Handy–Bessis bounds for the potential 8/r⁶ − 3r + r² (four dimensions, ℓ = 2)

A particle in four dimensions has H = ½p² + V(r), with V = 8/r⁶ − 3r + r² and ħ = m = 1. Its angular momentum is ℓ = 2. Bound the lowest level of this sector, E₀.

Bounds, including derived ones, are rounded outwards (lower ones down, upper ones up). Widths and widening factors come from the printed numbers.

The reduced radial function u obeys −0.5u″ + Uu = Eu, with U = 8r⁻⁶ + 4.375r⁻² − 3r + r², and vanishes at the origin faster than any power. The lowest state has no node, so μₜ = ∫rᵗu dr are the moments of a positive measure. For a test function h, (H − E)h = R with
  R = −0.5h″ + (r² − 3r + 4.375r⁻² + 8r⁻⁶ − E)h.
At E = E₀, ∫Ru dr = 0. Taking h = rᵗ for any integer t gives
  μₜ₊₂ − 3μₜ₊₁ − Eμₜ − 0.125(2t + 5)(2t − 7)μₜ₋₂ + 8μₜ₋₆ = 0
With μ₀ = 1, in terms of E, μ₁, μ₋₁, μ₂, μ₋₂, μ₃, μ₋₃ and μ₋₄,
  μ₋₆ = (8E + 24μ₁ − 8μ₂ − 35μ₋₂)/64
  μ₋₇ = (24 − 8μ₁ + 8Eμ₋₁ − 27μ₋₃)/64
  μ₋₅ = (8Eμ₁ − 35μ₋₁ + 24μ₂ − 8μ₃)/64
  μ₋₈ = (−8 + 24μ₋₁ + 8Eμ₋₂ − 11μ₋₄)/64

Their Hankel matrix must be positive, also when weighted by r. Where that fails, some h has R > 0, which the integral above forbids at E₀. At E = −0.2,
  h = r³ − 10r² + 33r − 39 + 16r⁻¹
  h″ = 6r − 20 + 32r⁻³
  R = r⁵ − 13r⁴ + 63.2r³ − 140r² + 140.975r − 89.55 + 147.575r⁻¹ − 170.625r⁻² + 62r⁻³ − 80r⁻⁴ + 264r⁻⁵ − 312r⁻⁶ + 128r⁻⁷
R is positive for r > 0, with minimum 0.069 at r ≈ 2.19. As h > 0 too, the local energy E + R/h exceeds E, and E₀ > −0.2 (Barta).
At E = 1,
  h = r⁴ − 17r³ + 109r² − 328r + 479.1 − 333r⁻¹ + 90r⁻²
  h″ = 12r² − 102r + 218 − 666r⁻³ + 540r⁻⁴
  R = r⁶ − 20r⁵ + 159r⁴ − 638r³ + 1352.475r² − 1465.675r + 977.775 − 1372r⁻¹ + 2014.0625r⁻² − 1259.875r⁻³ + 995.75r⁻⁴ − 2624r⁻⁵ + 3832.8r⁻⁶ − 2664r⁻⁷ + 720r⁻⁸
R is positive for r > 0, with minimum 0.19 at r ≈ 3.16. Here h changes sign at r ≈ 1.23 and 3.56. Kept only where h < 0, so that hR < 0, the test function is a trial state of energy below E, so E₀ < 1.
At E = 0.6,
  h = r⁵ − 14r⁴ + 74r³ − 179r² + 187.5r − 54.8 − 23.7r⁻¹ + 10r⁻³
  h″ = 20r³ − 168r² + 444r − 358 − 47.4r⁻³ + 120r⁻⁵
  R = r⁷ − 17r⁶ + 115.4r⁵ − 392.6r⁴ + 674.475r³ − 487.15r² + 129.95r − 500.145 + 852.5325r⁻¹ − 381.75r⁻² + 506.0125r⁻³ − 1432r⁻⁴ + 1483.75r⁻⁵ − 438.4r⁻⁶ − 189.6r⁻⁷ + 80r⁻⁹
R is positive for r > 0, with minimum 0.0099 at r ≈ 2.96. Here h changes sign at r ≈ 1.17 and 3.66, so E₀ < 0.6.
The table has the best bounds found as more moments are used, each with an exactly checked h. Diagonalization guides the search for E. The interval's width is relative to the first excitation energy in this sector, E₁ − E₀ ≈ 2.21.

moments | matrix size | E₀ | width | seconds
r⁻⁵ to r³ | 5 | ≥ −0.9 | — | 0.02
r⁻⁶ to r⁴ | 6 | ≥ −0.9 | — | 0.04
r⁻⁷ to r⁵ | 7 | ≥ −0.09 | — | 0.04
r⁻⁸ to r⁶ | 8 | [−0.06, 0.9] | 0.43 | 0.05
r⁻⁹ to r⁷ | 9 | [0.12, 0.50] | 0.17 | 0.06
r⁻¹¹ to r⁹ | 11 | [0.269, 0.316] | 0.021 | 0.1
r⁻¹³ to r¹¹ | 13 | [0.2999, 0.308] | 0.0037 | 0.2
r⁻¹⁵ to r¹³ | 15 | [0.30225, 0.3031] | 3.8×10⁻⁴ | 0.2
r⁻¹⁷ to r¹⁵ | 17 | [0.30243, 0.302564] | 6.1×10⁻⁵ | 0.3
r⁻²¹ to r¹⁹ | 21 | [0.30253612, 0.3025379] | 8.1×10⁻⁷ | 0.8

With moments from r⁻¹¹ to r⁹: leaving out the matrix weighted by r widens the interval to [0.269, 0.43], by a factor of 3.4.

Let E* be the lowest level for ℓ = 3. With test functions h,
  R = −0.5h″ + (r² − 3r + 7.875r⁻² + 8r⁻⁶ − E)h
  μₜ₊₂ − 3μₜ₊₁ − Eμₜ − 0.125(2t + 7)(2t − 9)μₜ₋₂ + 8μₜ₋₆ = 0
  μ₋₆ = (8E + 24μ₁ − 8μ₂ − 63μ₋₂)/64
  μ₋₇ = (24 − 8μ₁ + 8Eμ₋₁ − 55μ₋₃)/64
  μ₋₅ = (8Eμ₁ − 63μ₋₁ + 24μ₂ − 8μ₃)/64
At E = 0.4,
  h = r³ − 10r² + 33r − 39 + 16r⁻¹
  h″ = 6r − 20 + 32r⁻³
  R = r⁵ − 13r⁴ + 62.6r³ − 134r² + 124.675r − 101.15 + 253.475r⁻¹ − 307.125r⁻² + 118r⁻³ − 80r⁻⁴ + 264r⁻⁵ − 312r⁻⁶ + 128r⁻⁷
R is positive for r > 0, with minimum 0.30 at r ≈ 2.36. Also h > 0, so E* > 0.4.
At E = 2,
  h = r⁴ − 17r³ + 111r² − 346r + 530.7 − 388r⁻¹ + 110r⁻²
  h″ = 12r² − 102r + 222 − 776r⁻³ + 660r⁻⁴
  R = r⁶ − 20r⁵ + 160r⁴ − 645r³ + 1348.575r² − 1370.975r + 975.725 − 2278.75r⁻¹ + 3967.2625r⁻² − 2803.5r⁻³ + 1424.25r⁻⁴ − 2768r⁻⁵ + 4245.6r⁻⁶ − 3104r⁻⁷ + 880r⁻⁸
R is positive for r > 0, with minimum 0.19 at r ≈ 1.70. Here h changes sign at r ≈ 1.41 and 3.82, so E* < 2.
Moments from r⁻²¹ to r¹⁹ put E* in [1.0232972, 1.0232999], and E* − E₀ in [0.72075930, 0.72076378].